Weighted cluster bounds for the Hubbard model on the frustrated diamond chain at n = 11/9

Spin-½ electrons move on an infinite one-dimensional lattice with sites A, B and C in each cell. Each cell's bonds, with the far end's cell offset in brackets, are of two types:
  α (sides): A–B, A–C, B–A(1), C–A(1), with t = 1
  β (short diagonals): B–C, with t = −1
Coordination numbers are 4 for A, and 3 for B and C.

  H = −Σ_bonds t T_ij + Σ_sites U d_i,

with T_ij = Σ_σ (c†_iσ c_jσ + h.c.), n_i = n_i↑ + n_i↓ and d_i = n_i↑ n_i↓. Here U = 3. There are n = 11/9 electrons per site, or 11/3 per cell, and e is the ground-state energy per site. How well do clusters of 2 to 8 sites, and stars, bound e from below?

Bounds are rounded outwards (lower ones down, upper ones up), and levels are rounded down unless marked “about”. Unless stated otherwise, gaps and percentages come from the printed numbers.

Single bonds. Sharing each site's terms equally among its bonds writes H − μ Σ n_i, with μ = 5.1, as a sum of two-site operators h.
  α, 4 per cell (1 = A, 2 = B): h = −T_12 + 0.75 d_1 + d_2 − 1.275 n_1 − 1.7 n_2. Its covalent and two ionic singlets form [[−2.975, −√2, −√2], [−√2, −1.8, 0], [−√2, 0, −2.4]]. With N = 0 to 4 electrons the lowest levels are 0, −2.5099, −4.5991, −4.5914 and −4.2.
  β, 1 per cell (1 = B, 2 = C): h = T_12 + (d_1 + d_2) − 1.7(n_1 + n_2). Its covalent and even ionic singlets form [[−3.4, 2], [2, −2.4]]. The levels are 0, −2.7, −2.9 − 0.5√17 ≥ −4.9616, −5.1 and −4.8.
A cell has ⟨Σ n_i⟩ = 11/3, so e ≥ [4 × (−4.5991) − 5.1 + 5.1 × 11/3]/3 = −1.5988.

Stars. Give each site its own terms, with μ = 2.5, and half of each of its bonds. Its neighbours then enter through a single orbital 2, with hopping ½√(Σt²).
  A: Σt² = 4 × 1², so h = −T_12 + 3 d_1 − 2.5 n_1, with lowest levels 0, −1.25 − 0.25√41 ≥ −2.8508, −4, −2.25 − 0.25√17 ≥ −3.2808 and −2 for N = 0 to 4.
  B and C: Σt² = 3 × 1², so h = −√0.75 T_12 + 3 d_1 − 2.5 n_1, with lowest levels 0, −1.25 − 0.25√37 ≥ −2.7707, −3.7545, −2.25 − 0.25√13 ≥ −3.1514 and −2 for N = 0 to 4.
So e ≥ [−4.0000 + 2 × (−3.7545) + 2.5 × 11/3]/3 ≥ −0.7808.

Upper bounds come from trial states. Uncorrelated sites, filled at random so as to minimize just the on-site terms, have energy 2/3. A Hartree–Fock state with no appreciable local spins and about equal densities on equivalent sites gives e ≤ −0.4570. Matrix-product states of bond dimension 16, 40 and 100 give e ≤ −0.5480, −0.5545 and −0.5559. A gap is the distance from a lower bound to −0.5559, relative to the energy 2/3 + 0.5559 ≈ 1.2226 gained over the uncorrelated sites.

Anderson's clusters. Averaging a ground state over the lattice's symmetries keeps its energy and gives equivalent terms equal means. The equivalent sites are B ~ C. So if a cluster operator h has the same total coefficient, for each type of term, as one cell of H − μ Σ n_i, then 3e − (11/3)μ = ⟨h⟩, which is at least the lowest level λ of h over all sectors of particle number and Sᶻ. Each bound has its own best μ, and a cluster's means refer to a mixture of the lowest states of h with the right density. The table gives the lower bound on e when each total is shared equally, and when the shares are optimized. Sites are named by position, so B1 is site B of cell 1.
row | sites | shape | bonds | largest sector | equal weights | optimized | gap | seconds
(a) | A0 B0 C0 | triangle | 2α 1β | 9 | −1.1007 | −1.1007 | 45% | <0.1
(b) | A0 B0 C0 A1 | two triangles | 4α 1β | 36 | −0.6722 | −0.6722 | 9.5% | <0.1
(c) | B0 C0 A1 B1 C1 | two triangles | 4α 2β | 100 | −0.7974 | −0.7974 | 20% | <0.1
(d) | A0 B0 C0 A1 B1 | two triangles, one dangling site | 5α 1β | 100 | −0.8327 | −0.6709 | 9.4% | 0.2
(e) | A0 B0 C0 A1 B1 C1 | three triangles | 6α 2β | 400 | −0.6836 | −0.6309 | 6.1% | 0.4
(f) | A0 B0 C0 A1 B1 C1 A2 | four triangles | 8α 2β | 1225 | −0.6219 | −0.6041 | 3.9% | 0.9
(g) | B0 C0 A1 B1 C1 A2 B2 C2 | four triangles | 8α 3β | 4900 | −0.7049 | −0.6226 | 5.5% | 4
(h) | A0 B0 C0 A1 B1 C1 A2 B2 | four triangles, one dangling site | 9α 2β | 4900 | −0.7028 | −0.6040 | 3.9% | 5
With equal weights (c), (d), (e), (g) and (h) each lose to some smaller cluster. Optimized, (f) with 7 sites beats every equal-weight row.

Number the sites as listed, from 1. Row (d) has bonds α 12 13 24 34 45, β 23. Its optimized weights, at μ = 1.37, round to
  h = −1.94(T_12 + T_13)/2 − 2(T_24 + T_34)/2 − 0.06 T_45 + T_23 + 1.39 d_1 + 1.61 d_4 + 6.07(d_2 + d_3)/2 − 0.07 d_5 − 0.62 n_1 − 0.75 n_4 − 2.77(n_2 + n_3)/2 + 0.03 n_5.
With 0, 1, 2, … electrons the lowest levels are about 0.00, −2.51, −4.90, −6.54, −6.95, −7.036, −7.037, −7.033, −6.43, −3.13, 0.78. The proved minimum gives e ≥ [−7.0366 + 1.37 × 11/3]/3 ≥ −0.6711. A separate certificate, not shown, has less rounded coefficients, and its own minimum over all particle numbers gives −0.6709.

Row (e) has bonds α 12 13 24 34 45 46, β 23 56. Its optimized weights, at μ = 1.41, round to
  h = −1.47(T_12 + T_13)/2 − 1.87(T_24 + T_34)/2 − 0.66(T_45 + T_46)/2 + 0.86 T_23 + 0.14 T_56 + 0.74 d_1 + 2.26 d_4 + 5.21(d_2 + d_3)/2 + 0.79(d_5 + d_6)/2 − 0.26 n_1 − 1.15 n_4 − 2.4(n_2 + n_3)/2 − 0.42(n_5 + n_6)/2.
The levels are about 0.00, −2.38, −4.44, −5.94, −6.33, −6.67, −6.96, −7.063, −7.061, −6.51, −5.76, −2.88, 0.54. The proved minimum gives e ≥ [−7.0634 + 1.41 × 11/3]/3 ≥ −0.6312. A separate certificate with less rounded coefficients gives −0.6309.

Row (f) has bonds α 12 13 24 34 45 46 57 67, β 23 56. In its certificate, at μ = 1.63, h is the sum over rows of the coefficient times the average of the operators.
operators | equal share | mean at equal shares (uncertified) | optimized coefficient, rounded
T_ij on α bonds, total −4:
  T_12, T_13, T_57, T_67 | 1/2 | 0.92 | −1.55
  T_24, T_34, T_45, T_46 | 1/2 | 0.77 | −2.45
d_i on A, total 3:
  d_1, d_7 | 2/3 | 0.21 | 0.91
  d_4 | 1/3 | 0.23 | 2.09
n_i on A, total −1.63:
  n_1, n_7 | 2/3 | 1.09 | −0.51
  n_4 | 1/3 | 1.06 | −1.12
The terms that leave no choice add (T_23 + T_56)/2 + 6(d_2 + d_3 + d_5 + d_6)/4 − 3.26(n_2 + n_3 + n_5 + n_6)/4.
The levels are about 0.00, −2.07, −3.63, −4.84, −6.07, −6.74, −7.17, −7.49, −7.787, −7.791, −7.61, −6.51, −5.23, −3.16, −0.78. The proved minimum gives e ≥ [−7.7906 + 1.63 × 11/3]/3 ≥ −0.6047. A separate certificate with less rounded coefficients gives −0.6041. Equal weights let ⟨T_12⟩ exceed ⟨T_24⟩ by 0.15, and the optimum brings both to about 0.83.

Reweighting (f) gains 0.0178, or 27% of its gap at equal weights. By the unrounded bounds of separate runs, reweighting only T_ij gives 33% of that gain, only d_i gives 1% and only n_i gives 1%. Reweighting all but T_ij gives 16%, all but d_i gives 35% and all but n_i gives 58%.

The gap 0.0482 of (f) splits among the terms of H by the difference of their uncertified means:
term | coefficient per site | mean in the bound | in the best trial state | part of the gap
T_ij on α bonds | −4/3 | 0.8260 | 0.7781 | 0.064
T_ij on β bonds | 1/3 | −1.3349 | −1.3549 | −0.007
d_i on A | 1 | 0.2362 | 0.2566 | 0.020
d_i on B and C | 2 | 0.3530 | 0.3383 | −0.029

Result: −0.6040 ≤ e ≤ −0.5559, a gap of 3.9%. The lower bound comes from row (h), by a separate certificate that is not shown. The best mean-field energy found, −0.4570, is too high by 0.0989 to 0.1470.